Stability against breakup of charges (+2, −2, +2, −1) of masses (∞, 2, 1.5, 1)

Four point charges move in continuous three-dimensional space, with H = Σ pᵢ²/2mᵢ + Σᵢ<ⱼ qᵢqⱼ/rᵢⱼ and ħ = 1. Particles 1 to 4 have charges +2, −2, +2, −1 and masses ∞, 2, 1.5, 1. E is the bottom of the spectrum. Labels such as 12 name groups of particles. Is there a bound state, and by how much?

All bounds are rounded outwards (lower ones down, upper ones up). Percentages come from the printed numbers and, except the first trial function's, are rounded down.

By the HVZ theorem the continuum starts at the lowest breakup into two fragments. A trial energy proves binding only against lower bounds on those. A fragment with no attraction counts as 0, and a pair with attraction −g/r and ν = 1/mᵢ + 1/mⱼ has −g²/(2ν). Triples are bounded below by a verified local energy (Barta) or by their pairs. Upper bounds come from Gaussians or from their own breakups. Rounded outwards:
12: g = 4, ν = 0.5, energy −16
14: g = 2, ν = 1, energy −2
23: g = 4, ν = 7/6, energy [−6.85715, −6.85714]
34: g = 2, ν = 5/3, energy −1.2
123: [−16.02864, −16.00000], not shown to be below its pair 12
124: [−16.02512, −16.00000], not shown to be below its pair 12
134: [−2.00460, −2.00000], not shown to be below its pair 14
234: [−6.86928, −6.85714], not shown to be below its pair 23

The breakups are:
fragments | their charges | energy
12 + 34 | 0, +1 | −17.2
124 + 3 | −1, +2 | [−16.02512, −16.00000]
123 + 4 | +2, −1 | [−16.02864, −16.00000]
14 + 23 | +1, 0 | [−8.85715, −8.85714]
234 + 1 | −1, +2 | [−6.86928, −6.85714]
134 + 2 | +3, −2 | [−2.00460, −2.00000]
13 + 24 | +4, −3 | 0
The lowest is 12 + 34.

A first trial function is exp(−Σ aᵢⱼrᵢⱼ²), with a₁₂ = 18, a₁₄ = 0.010, a₂₃ = 0.022, a₃₄ = 0.40 and the rest zero. Its kinetic energy is (3/2)Σaν ≈ (3/2)(18 × 0.5 + 0.010 × 1 + 0.022 × 7/6 + 0.40 × 5/3) ≈ 14.55. Each ⟨1/r⟩ is √(8/(πΩ)), where Ω is the pair's resistance in a network of conductances aᵢⱼ: Ω₁₂ = 0.05553, Ω₁₃ = 31.52, Ω₁₄ = 32.44, Ω₂₃ = 31.50, Ω₂₄ = 32.42, Ω₃₄ = 2.458. The potential energy is −4 × 6.772 + 4 × 0.2842 − 2 × 0.2802 − 4 × 0.2843 + 2 × 0.2803 − 2 × 1.018 ≈ −29.12. The total, about −14.57, is 15% short of −17.20000.

Sums of such Gaussians, with every aᵢⱼ locally optimized as a random search adds terms, under a growing cap on their widths, give in ball arithmetic the upper bounds U. Margins are relative, and rounded down.
Gaussians | U | margin below −17.20000 | seconds
1 | −14.595 | −15.2% | 0.07
3 | −16.918 | −1.64% | 0.3
8 | −17.165 | −0.204% | 0.7
20 | −17.19826 | −0.0102% | 1.7
60 | −17.19964 | −0.00210% | 3.4
200 | −17.19989 | −6.40×10⁻⁴% | 13

The best U stays 1.1×10⁻⁴ above the fragments' upper bound, with ⟨r₂₄⟩ = 66 in the last trial state. So no binding is found, though these bounds don't exclude it. A separate splitting of H into triples gives E ≥ −17.369, so the binding energy is at most 0.169.